Bosons at fillings 2/3, 1 and 4 of the lowest Landau level, with V₀ = 1, V₂ = 0.1 and V₄ = 0.1

Spinless bosons on the infinite plane are confined to the lowest Landau level, with ν particles per flux quantum. A pair with relative angular momentum m costs Vₘ, with V₀ = 1, V₂ = 0.1 and V₄ = 0.1, and all others zero. We bound e, the least energy per particle, in this projected model.

Bounds are rounded outwards: lower ones down, and upper ones (the trial states' energies) up. Gaps and percentages come from the printed numbers.

The guiding centres Rⱼ have a structure factor s = ⟨|Σⱼ exp(ik·Rⱼ)|²⟩/N ≥ 0, averaged over angles and without the mean density's peak. Write x = k² and [f] = ∫s f exp(−x/2) dx. A particle has on average aₘ = 2ν − 2(−1)ᵐ + [Lₘ] ≥ 0 partners of relative angular momentum m, with Laguerre's Lₘ(x). The statistics make aₘ = 0 for odd m. With U = L₀ + 0.1L₂ + 0.1L₄ = 6/5 − (3/5)x + (7/20)x² − (1/15)x³ + (1/240)x⁴, e = ½ΣVₘaₘ = 1.2ν − 1.2 + [U]/2. Since s ≥ 0, any W ≤ U has [W] ≤ [U]. A certificate is a W whose moment the constraints bound from below. Interval arithmetic proves each inequality for all x > 0.

ν = 2/3.
W = 0.344L₀ − 0.269L₁ − 0.031L₃ + 0.092L₄ = 0.136 − 0.006x + 0.459x²/2 − 0.337x³/6 + 0.092x⁴/24 ≤ U

x | 0.5 | 1 | 2 | 4 | 5.4 | 7 | 10.7 | 15
U | 0.979 | 0.888 | 0.933 | 1.200 | 1.211 | 1.288 | 7.798 | 56.89
W | 0.184 | 0.307 | 0.654 | 1.171 | 1.211 | 1.278 | 7.788 | 56.18

So [W] = 1.472 − 0.272ν + 0.344a₀ + 0.092a₄, and e ≥ −0.4 + 242/375 = 92/375.

ν = 1.
W = −0.33L₁ − 0.02L₃ + 0.09L₄ = −0.26 + 0.03x + 0.48x²/2 − 0.34x³/6 + 0.09x⁴/24 ≤ U

x | 0.5 | 1 | 2 | 4 | 6.9 | 10 | 19.3
U | 0.979 | 0.888 | 0.933 | 1.200 | 1.268 | 5.200 | 219
W | −0.192 | −0.043 | 0.367 | 1.033 | 1.258 | 4.873 | 203

So [W] = 0.88 + 0.52ν + 0.09a₄, and e ≥ 0.7.

ν = 4. Use the same certificate.

So [W] = 0.88 + 0.52ν + 0.09a₄, and e ≥ 3.6 + 1.48 = 5.08.

From above, a condensate with one vortex in each cell of area 2π has e = νΣU(G²) exp(−G²/2), over all reciprocal vectors. The triangular lattice's first shells, of six each, have G² = 4π/√3 times 1, 3 and 4, where U = 1.355, 401.7 and 1605. The table sums all shells, unrounded. Laughlin's 1/p state has aₘ = 0 for m < p, so its energy is at most the largest that the constraints then allow.

State | ν = 2/3 | ν = 1 | ν = 4
triangular vortex lattice | 0.978 | 1.47 | 5.87
square vortex lattice | 1.051 | 1.58 | 6.31
domains of Laughlin's 1/2 and a vortex lattice | 0.911 (lattice at ν = 1) | 1.59 (lattice at ν = 5/4) | –

Optimized lower bounds follow, first from the pair constraints up to a given m, and last with one group of them left out.

Constraints | ν = 2/3 | ν = 1 | ν = 4 | Time
m ≤ 4 | 0.245 | 0.72 | 5.12 | 0.02 s
m ≤ 5 | 0.245 | 0.72 | 5.12 | 0.02 s
m ≤ 7 | 0.250 | 0.72 | 5.12 | 0.02 s
m ≤ 11 | 0.250 | 0.72 | 5.12 | 0.03 s
m ≤ 15 | 0.250 | 0.72 | 5.12 | 0.04 s
m ≤ 19 | 0.250 | 0.72 | 5.12 | 0.04 s
m ≤ 19 without the statistics' zeros | 0 | 0 | 3.59 | –
m ≤ 19 without aₘ ≥ 0 | 0.043 | 0.53 | 4.93 | –

With gaps relative to the best trial energy:
At ν = 2/3, 0.250 ≤ e ≤ 0.911 (73%).
At ν = 1, 0.72 ≤ e ≤ 1.47 (51%).
At ν = 4, 5.12 ≤ e ≤ 5.87 (13%).

The first amplitudes at the relaxations' optima are uncertified, and 0 means under 0.0005.

m | 0 | 2 | 4 | 6
ν = 2/3: aₘ with pair constraints | 0 | 5.02 | 0 | 5.17
ν = 1: aₘ with pair constraints | 0.72 | 7.38 | 0 | 4.36
in the best trial state | 2.32 | 6.13 | 0 | 8.57
ν = 4: aₘ with pair constraints | 7.66 | 25.85 | 0 | 29.04
in the best trial state | 9.28 | 24.53 | 0 | 34.28